Gap at charge neutrality of a Dirac cone in a hexagonal superlattice with plane group p6mm

In the infinite plane, H = σ·p + U + mσz with p = −i∇ and

U = −0.1 C₁
m = 0.3 + 0.1 C₂
C₁ = cos x + cos y + cos(x − y)
C₂ = cos(2x − y) + cos(x − 2y) + cos(x + y)

The coordinates are the phases of the reciprocal basis vectors b₁ and b₂, the second anticlockwise of the first, and energies are in units of ħ|b₁| times the cone's velocity. Reciprocal vectors G = (h, j) have integer entries, and |G|² = h² + hj + j². Number the bands in order as …, −1, 1, …, continuing from the bare cones. Bound Δ = min E₁(k) − max E₋₁(k).

Bounds, including those on ‖W‖ and |k| below, are rounded outwards (lower ones down, upper ones up). Percentages and bounds on Δ come from the printed numbers.

Subdivision and term-by-term estimates bound the two entries of W = U + mσz: 0.09 ≤ 0.3 − 0.1 C₁ + 0.1 C₂ ≤ 0.76 and −0.9 ≤ −0.3 − 0.1 C₁ − 0.1 C₂ ≤ −0.09. So ‖W‖ ≤ 0.9.

H has no lowest level, so a truncated matrix A gives no bound by itself. In the window |E| < 0.69, and for |k| ≤ 0.578, an omitted wave keeps a margin d = |G| − 0.578 − 0.9 − 0.69. If every d is positive, the omitted block of H − E has an inverse between ±1/d, even while W is being switched on. So by the Schur complement, with N states kept, bands −1 and 1 lie between levels N/2 and N/2 + 1 of A − R and the same levels of A + R, where R = Σ W|p⟩⟨p|W/d over the omitted states. A bound counts only if it falls inside the window. Where a coarse search puts the edges:

states | least d | E₋₁ at Γ, in A | certified | E₁ at Γ, in A | certified
14 | (√3 − 0.578) − 1.59 ≈ −0.44 | −0.2933 | no bound | 0.2912 | no bound
38 | (√7 − 0.578) − 1.59 ≈ 0.48 | −0.29164 | [−0.29178, −0.29150] | 0.28982 | [0.28964, 0.28999]

In A, E₋₁ is too low with 14 states, and E₁ is too high with 14 states. The lattice's symmetries, with the spin turned to match and time reversed for each reflection, leave 1/12 of the zone, a triangle with corners Γ = (0, 0), M = (1/2, 0) and K = (1/3, 1/3).

k | bare cones | E₋₁ | E₁
Γ | 0, 0 | [−0.292, −0.291] | [0.289, 0.290]
M | −0.50, 0.50 | [−0.559, −0.548] | [0.542, 0.554]
K | −0.58, 0.58 | [−0.601, −0.586] | [0.586, 0.601]

A is affine in k. On a triangle, the top Ritz value of A + R in the centre's states up to band −1 is convex, and so greatest at a corner. Six triangles give E₋₁ ≤ −0.284:

corners | top Ritz value there
Γ, (1/8, 0), (1/24, 1/24) | −0.284, −0.310, −0.299
(1/24, 1/24), (1/8, 0), (1/12, 1/12) | −0.297, −0.313, −0.321
(1/12, 1/12), (1/4, 0), (1/6, 1/6) | −0.316, −0.371, −0.399
(1/8, 0), (1/4, 0), (1/12, 1/12) | −0.313, −0.372, −0.318
(1/6, 1/6), M, K | −0.392, −0.529, −0.571
(1/4, 0), M, (1/6, 1/6) | −0.374, −0.539, −0.389

For E₁, add to A − R a large multiple of the projector on the centre's states up to band −1. By its rank, the least eigenvalue is still at most the level that bounds E₁. That is concave, and so least at a corner. Six triangles give E₁ ≥ 0.283:

corners | least eigenvalue there
Γ, (1/8, 0), (1/24, 1/24) | 0.283, 0.308, 0.297
(1/24, 1/24), (1/8, 0), (1/12, 1/12) | 0.295, 0.311, 0.319
(1/12, 1/12), (1/4, 0), (1/6, 1/6) | 0.314, 0.369, 0.396
(1/8, 0), (1/4, 0), (1/12, 1/12) | 0.311, 0.370, 0.316
(1/6, 1/6), M, K | 0.390, 0.523, 0.571
(1/4, 0), M, (1/6, 1/6) | 0.372, 0.533, 0.386

Conversely, E₋₁ ≥ −0.29178 at Γ and E₁ ≤ 0.28999 there too, so Δ ≤ 0.58177. The slack is the distance to that, as a share of its size. Now bisect the worst cell repeatedly, each half keeping its parent's bound if that is better.

triangles | max E₋₁ ≤ | min E₁ ≥ | Δ ≥ | slack | time
6 + 6 | −0.284 | 0.283 | 0.567 | 2.5% | 78 ms
24 + 24 | −0.29150 | 0.28964 | 0.58114 | 0.11% | 0.3 s

So 0.58114 ≤ Δ ≤ 0.58177. Discarding the cells whose bounds rule them out puts the maximum within 0.019 of Γ and the minimum within 0.032 of Γ, up to symmetry.